Testing a bound from the variance for a quartic single well

(a) A particle on the line has H = −d²/dx² + V with V = 4x⁴ + x³ + 4x (ħ²/2m = 1). E₀ is its lowest energy. The state ψ = φ = e^(−3(x + 1/2)²/2) has mean energy η and variance σ². Let C = η − σ. Prove or refute the claim E₀ ≥ C.
(b) As in (a), with V = 4x⁴ + 2x³ + 4x.

Bounds are rounded outwards (lower ones down, upper ones up), and in the proof C is rounded towards E₀. Gaps and percentages come from the rounded numbers as printed.

(a) For ψ = φ = e^(−3(x + 1/2)²/2), (H − 1)ψ = (4x⁴ + x³ − 9x² − 5x − 1/4)φ. Averaging over the normalized φ², x is Gaussian with mean −1/2 and variance 1/6, so ⟨x⟩ = −1/2, ⟨x²⟩ = 5/12, ⟨x³⟩ = −3/8, ⟨x⁴⟩ = 19/48, ⟨x⁵⟩ = −43/96, ⟨x⁶⟩ = 319/576, ⟨x⁷⟩ = −835/1152 and ⟨x⁸⟩ = 6971/6912. Then
  (ψ, (H − 1)ψ) = ⟨4x⁴ + x³ − 9x² − 5x − 1/4⟩ = 19/12 − 3/8 − 15/4 + 5/2 − 1/4 = −7/24
  ‖(H − 1)ψ‖² = ⟨16x⁸ + 8x⁷ − 71x⁶ − 58x⁵ + 69x⁴ + 179x³/2 + 59x²/2 + 5x/2 + 1/16⟩ = 6971/432 − 835/144 − 22649/576 + 1247/48 + 437/16 − 537/16 + 295/24 − 5/4 + 1/16 = 3197/1728
so η = 1 − 7/24 = 17/24 and σ² = 3197/1728 − (7/24)² = 1525/864. So C = 17/24 − √(1525/864) = 17/24 − 5√366/72 < −0.620. Some point of the spectrum lies within σ of η, but it need not be the lowest.

For real W(x), integrating ‖ψ′ + Wψ‖² by parts gives H = A†A + U, with A = d/dx + W and U = V + W′ − W². As A†A ≥ 0, E₀ ≥ inf U, and a number lies under U if the difference can be written with no negative term. With W = ax², U = (4 − a²)x⁴ + x³ + (2a + 4)x, and inf U is largest near a = −1.69. For W = −5x²/3,
  W′ = −10x/3 and W² = 25x⁴/9
  U = 11x⁴/9 + x³ + 2x/3
  U + 11/20 = 11x⁴/9 + x³ + 2x/3 + 11/20 = (11/9)(x² + 9x/22 − 1/3)² + (405/671)(x + 671/810)² + 485x²/72468 ≥ 0
so E₀ ≥ −11/20 = −0.55. That exceeds C, so the claim is true here. From above, E₀ ≤ η.

So −0.550 ≤ E₀ ≤ 0.709, a gap of 45% of the zero-point energy (2.79). Numerically (uncertified) E₀ ≈ 0.6076. On the same scale the lower bound misses it by 41%, and the upper by 3.6%. C ≈ −0.6202 lies below the numerical E₀ by 44% of that scale. The next level is near 5.59, against η ≈ 0.708.

(b) For ψ = φ = e^(−3(x + 1/2)²/2), Hψ = (4x⁴ + 2x³ − 9x² − 5x + 3/4)φ. Averaging over the normalized φ², x is Gaussian with mean −1/2 and variance 1/6, so ⟨x⟩ = −1/2, ⟨x²⟩ = 5/12, ⟨x³⟩ = −3/8, ⟨x⁴⟩ = 19/48, ⟨x⁵⟩ = −43/96, ⟨x⁶⟩ = 319/576, ⟨x⁷⟩ = −835/1152 and ⟨x⁸⟩ = 6971/6912. Then
  (ψ, Hψ) = ⟨4x⁴ + 2x³ − 9x² − 5x + 3/4⟩ = 19/12 − 3/4 − 15/4 + 5/2 + 3/4 = 1/3
  ‖Hψ‖² = ⟨16x⁸ + 16x⁷ − 68x⁶ − 76x⁵ + 67x⁴ + 93x³ + 23x²/2 − 15x/2 + 9/16⟩ = 6971/432 − 835/72 − 5423/144 + 817/24 + 1273/48 − 279/8 + 115/24 + 15/4 + 9/16 = 361/216
so η = 1/3 and σ² = 361/216 − (1/3)² = 337/216. So C = 1/3 − √(337/216) = 1/3 − √2022/36 < −0.91.

With W = bx² + a, U = (4 − b²)x⁴ + 2x³ − 2abx² + (2b + 4)x − a², and inf U is largest near a = 0.446 and b = −1.79. For W = 1/2 − 7x²/4,
  W′ = −7x/2 and W² = 49x⁴/16 − 7x²/4 + 1/4
  U = 15x⁴/16 + 2x³ + 7x²/4 + x/2 − 1/4
  U + 3/8 = 15x⁴/16 + 2x³ + 7x²/4 + x/2 + 1/8 = (1/2)(x + 1/2)² + (4/5)x²(x + 5/4)² + 11x⁴/80 ≥ 0
so E₀ ≥ −3/8 > −0.38. That exceeds C, so the claim is true here. From above, E₀ ≤ η.

So −0.38 ≤ E₀ ≤ 0.34, a gap of 26% of the zero-point energy (2.82). Numerically (uncertified) E₀ ≈ 0.236. On the same scale the lower bound misses it by 22%, and the upper by 3.7%. C ≈ −0.916 lies below the numerical E₀ by 41% of that scale. The next level is near 5.18, against η ≈ 0.333.